Weighted cluster bounds for the Hubbard model on the two-leg ladder at n = 1

Spin-½ electrons move on an infinite one-dimensional lattice with sites A and B in each cell. Each cell's bonds, with the far end's cell offset in brackets, are of two types:
  α (legs): A–A(1), B–B(1)
  β (rungs): A–B
Each site has three bonds.

  H = −Σ_bonds t T_ij + Σ_sites (U/2) q_i²,

with T_ij = Σ_σ (c†_iσ c_jσ + h.c.) and q_i = n_i − 1. Here t = 1 and U = 12. There is n = 1 electron per site, and e is the ground-state energy per site. How well do clusters of 2 to 8 sites, and stars, bound e from below?

Bounds are rounded outwards (lower ones down, upper ones up), and levels are rounded down unless marked “about”. Unless stated otherwise, gaps and percentages come from the printed numbers.

Single bonds. Sharing each site's terms equally among its bonds writes H as a sum of two-site operators h.
  α, 2 per cell: h = −T_12 + 2(q_1² + q_2²). Its covalent and even ionic singlets form [[0, −2], [−2, 4]]. With N = 0 to 4 electrons the lowest levels are 4, 1, 2 − 2√2 ≥ −0.8285, 1 and 4.
  β, 1 per cell: the same h as α.
The minima add, so e ≥ [2 × (−0.8285) − 0.8285]/2 ≥ −1.2428.

Stars. Give each site its own terms and half of each of its bonds. Its neighbours then enter through a single orbital 2, with hopping ½√(Σt²).
  Σt² = 3 × 1², so h = −√0.75 T_12 + 6 q_1², with lowest levels 6, 3 − 0.5√39 ≥ −0.1225, 3 − 2√3 ≥ −0.4642, 3 − 0.5√39 ≥ −0.1225 and 6 for N = 0 to 4.
So e ≥ 2 × (−0.4642)/2 = −0.4642.

Upper bounds come from trial states. Uncorrelated sites, filled at random so as to minimize just the on-site terms, have energy 0. A Hartree–Fock state in a doubled cell (local spins up to 0.48, hardly any net spin) gives e ≤ −0.2444. Matrix-product states of bond dimension 16, 40 and 100 give e ≤ −0.2903, −0.2994 and −0.2999. A gap is the distance from a lower bound to −0.2999, relative to the energy 0.2999 gained over the uncorrelated sites.

Anderson's clusters. Averaging a ground state over the lattice's symmetries keeps its energy and gives equivalent terms equal means. All sites are equivalent. So if a cluster operator h has the same total coefficient, for each type of term, as one cell of H, then 2e = ⟨h⟩, which is at least the lowest level λ of h over all sectors of particle number and Sᶻ. Particle–hole symmetry makes a chemical potential unnecessary. A cluster's means refer to the lowest state of h, or to a mixture if there are several. The table gives the lower bound on e when each total is shared equally, and when the shares are optimized. Sites are named by position, so B1 is site B of cell 1.
row | sites | shape | bonds | largest sector | equal weights | optimized | gap | seconds
(a) | A0 B0 A1 | path | 1α 1β | 9 | −0.9009 | −0.6950 | 132% | <0.1
(b) | A0 B0 A1 B1 | 4-ring | 2α 2β | 36 | −0.6349 | −0.6349 | 112% | <0.1
(c) | A0 A1 B1 A2 | star | 2α 1β | 36 | −0.6017 | −0.4143 | 38% | <0.1
(d) | A0 B0 A1 B1 A2 | 4-ring, one dangling site | 3α 2β | 100 | −0.4928 | −0.3840 | 28% | 0.2
(e) | A0 B0 A1 B1 A2 B2 | two 4-rings | 4α 3β | 400 | −0.4335 | −0.3520 | 17% | 0.2
(f) | A0 B0 A1 B1 A2 B2 A3 | two 4-rings, one dangling site | 5α 3β | 1225 | −0.4129 | −0.3296 | 9.9% | 2
(g) | A0 B0 A1 B1 A2 B2 A3 B3 | three 4-rings | 6α 4β | 4900 | −0.3889 | −0.3162 | 5.4% | 3
Optimized, (d) with 5 sites beats every equal-weight row. At equal size, optimized (c) beats (b) despite having fewer bonds.

Number the sites as listed, from 1. Row (a) has bonds α 13, β 12. Its optimized weights round to
  h = −2 T_13 − T_12 + 9.33 q_1² − 0.03 q_2² + 2.7 q_3².
With 0, 1, 2, … electrons the lowest levels are about 12.00, 2.02, −1.387, −1.390, −1.387, 2.02, 12.00. The proved minimum gives e ≥ −1.3901/2 ≥ −0.6951. A separate certificate, not shown, has less rounded coefficients, and its own minimum over all particle numbers gives −0.6950.

Row (d) has bonds α 13 24 35, β 12 34. Its optimized weights round to
  h = −1.01 T_13 − 0.13 T_24 − 0.86 T_35 − 0.15 T_12 − 0.85 T_34 + 1.33 q_1² + 0.03 q_2² + 9.23 q_3² + 0.99 q_4² + 0.42 q_5².
The levels are about 12.00, 2.48, 0.70, −0.25, −0.70, −0.768, −0.70, −0.25, 0.70, 2.48, 12.00. The proved minimum gives e ≥ −0.7679/2 ≥ −0.3840.

Row (e) has bonds α 13 24 35 46, β 12 34 56. Its optimized weights round to
  h = −2(T_13 + T_24 + T_35 + T_46)/4 − 0.15(T_12 + T_56)/2 − 0.85 T_34 + 1.5(q_1² + q_2² + q_5² + q_6²)/4 + 10.5(q_3² + q_4²)/2.
The levels are about 12.00, 5.81, 1.02, 0.49, −0.04, −0.41, −0.704, −0.41, −0.04, 0.49, 1.02, 5.81, 12.00. The proved minimum gives e ≥ −0.7040/2 = −0.3520.

Row (g) has bonds α 13 24 35 46 57 68, β 12 34 56 78. In its certificate, h is the sum over rows of the coefficient times the average of the operators.
operators | equal share | mean at equal shares (uncertified) | optimized coefficient, rounded
T_ij on α bonds, total −2:
  T_13, T_24, T_57, T_68 | 2/3 | 0.64 | −0.99
  T_35, T_46 | 1/3 | 0.46 | −1.01
T_ij on β bonds, total −1:
  T_12, T_78 | 1/2 | 0.34 | −0.04
  T_34, T_56 | 1/2 | 0.27 | −0.96
q_i², total 12:
  q_1², q_2², q_7², q_8² | 1/2 | 0.05 | 0.17
  q_3², q_4², q_5², q_6² | 1/2 | 0.07 | 11.83
The levels are about 12.00, 8.04, 4.52, 2.01, −0.38, −0.45, −0.53, −0.58, −0.632, −0.58, −0.53, −0.45, −0.38, 2.01, 4.52, 8.04, 12.00. The proved minimum gives e ≥ −0.6324/2 = −0.3162. Equal weights let ⟨T_13⟩ exceed ⟨T_35⟩ by 0.18, and the optimum brings both to about 0.44.

Reweighting (g) gains 0.0727, or 82% of its gap at equal weights. By the unrounded bounds of separate runs, reweighting only q_i² gives 10% of that gain and only T_ij gives 7%.

The gap 0.0163 of (g) splits among the terms of H by the difference of their uncertified means:
term | coefficient per site | mean in the bound | in the best trial state | part of the gap
T_ij on α bonds | −1 | 0.43932 | 0.37388 | 0.06544
T_ij on β bonds | −0.5 | 0.34965 | 0.39213 | −0.02124
q_i² | 6 | 0.04966 | 0.04500 | −0.02796
These approximate parts add up to 0.01624.

Result: −0.3162 ≤ e ≤ −0.2999, a gap of 5.4%. The lower bound comes from row (g), as worked above. The best mean-field energy found, −0.2444, is too high by 0.0555 to 0.0718.